Three strictly correlated electrons in a harmonic dot

In the continuous plane, three electrons have the angle-averaged density ρ of oscillator orbitals of unit length. By radial nodes and angular momentum, the occupations are 2 in (0, 0) and 1 in (0, 1). Pairs at distance d repel with w = exp(−d/2)/d. V is the least mean repulsion of any plan, a joint distribution of the 3 positions with density ρ.

Bounds on V are rounded outwards (lower ones down, upper ones up), and percentages come from the printed numbers unless stated otherwise.

A first bound uses only ∫r²ρ = 2·1 + 1·2 = 4. As Σ_{i<j} d² = 3Σ|r_i|² − |Σr_i|², the mean d² of the 3 pairs is at most 1·4 = 4, and since w is falling and convex in d², V is at least 3 times w at that d²: V ≥ 0.551.

Upper bounds. The mean number N(r) within r is 1, 2 at r = 0.764, 1.23. Cut ρ into 1200 thin annuli of equal weight, deal them into 400 equally likely configurations, optimize each one's angles and rotate it at random. Placing electrons at N(r) = t, 1 + t, 2 + t for 0 < t < 1 gives V ≤ 0.78877, the zigzag t, 2 − t, 2 + t gives 0.74295, and annealing the deal gives 0.73284 (3 s).

Lower bounds. Suppose w ≥ g = u(r) + u(r′) + Σ_{l≤L} K_l(r, r′) cos lθ at all radii and mutual angles θ, where each kernel K_l is positive semidefinite. Summed over all pairs and self-pairs, its term is a sum of squared multipole moments, which average at least those of ρ (zero for l > 0). So V ≥ 2∫ρu + ½∬ρρK₀ − ½Σ∫ρK_l(r, r). A semidefinite program finds g in 18 radial splines, and interval arithmetic checks it everywhere, lowering it slightly where needed. Gaps to the best plan are relative to its repulsion:
L | unknowns | V ≥ | gap | time | g at r = r′ = 0.99
0 | 171 | 0.59708 | 19% | 4 s | 0.188
1 | 342 | 0.73183 | 0.14% | 5 s | 0.327 + 0.159 cos θ
2 | 513 | no gain | 0.14% | 5 s | 0.327 + 0.159 cos θ
3 | 684 | no gain | 0.14% | 6 s | 0.327 + 0.159 cos θ
Terms of g under 0.0005 in size are left out.

So 0.73183 ≤ V ≤ 0.73284. What follows is uncertified. In the best plan, multipole fluctuations account for 22% of the unrounded gap (l = 0) and 19% (l = 1). The rest is any other l, w − g on the plan's pairs, and discretization.

The bound's derivative approximates the Kantorovich potential v = δV/δρ; a trap −v would balance the repulsion. The last three columns are averages over the best plan, for an electron at r and for the count within r:
r | N(r) | ρ | v − v(1.9) | outward force | distance to nearest neighbour | count's variance
0.32 | 0.20 | 0.60 | 0.732 | 0.44 | 1.5 | 0.16
0.57 | 0.60 | 0.53 | 0.608 | 0.54 | 1.4 | 0.24
0.72 | 0.90 | 0.48 | 0.524 | 0.56 | 1.4 | 0.33
0.85 | 1.19 | 0.42 | 0.451 | 0.56 | 1.5 | 0.23
0.99 | 1.51 | 0.36 | 0.375 | 0.54 | 1.5 | 0.30
1.1 | 1.74 | 0.30 | 0.317 | 0.51 | 1.6 | 0.58
1.3 | 2.13 | 0.22 | 0.220 | 0.46 | 1.6 | 0.54
1.5 | 2.45 | 0.14 | 0.135 | 0.39 | 1.6 | 0.37
1.9 | 2.82 | 0.048 | 0 | 0.28 | 2.1 | 0.15

How closely the rounded series for g follow w at r = r′ = 0.99 (rounded and not yet lowered, they can slightly exceed it):
θ | w | L = 1 | L = 2 | L = 3
15° | 3.400 | 0.481 | 0.481 | 0.481
30° | 1.510 | 0.465 | 0.465 | 0.465
45° | 0.904 | 0.439 | 0.439 | 0.439
60° | 0.616 | 0.407 | 0.407 | 0.407
75° | 0.454 | 0.368 | 0.368 | 0.368
90° | 0.355 | 0.327 | 0.327 | 0.327
105° | 0.290 | 0.286 | 0.286 | 0.286
120° | 0.247 | 0.248 | 0.248 | 0.248
150° | 0.201 | 0.189 | 0.189 | 0.189
180° | 0.188 | 0.168 | 0.168 | 0.168

Each program's dual is a relaxed pair distribution. In any plan 3 + 2⟨Σ_{i<j} cos lθ⟩ is a mean square, but these distributions need to keep it nonnegative only for l ≤ L:
l | L = 1 | L = 2 | L = 3 | plan
1 | 0.2 | 0.2 | 0.2 | 0.1
2 | 0.2 | 0.2 | 0.2 | 0.3
3 | 8 | 8 | 8 | 8
4 | 0.6 | 0.6 | 0.7 | 1.8
5 | 1.5 | 1.5 | 1.5 | 0.6
6 | 6 | 6 | 6 | 5

Some of the plan's configurations, as radii and angles from the outermost, with their repulsion before rounding:
1.6 at 0°, 1.3 at 127°, 0.23 at 256°: repulsion 0.673
1.3 at 0°, 1.3 at 117°, 0.40 at 239°: repulsion 0.751
1.8 at 0°, 0.88 at 111°, 0.52 at 258°: repulsion 0.711
2.3 at 0°, 0.69 at 102°, 0.62 at 261°: repulsion 0.636
2.3 at 0°, 0.72 at 104°, 0.59 at 262°: repulsion 0.643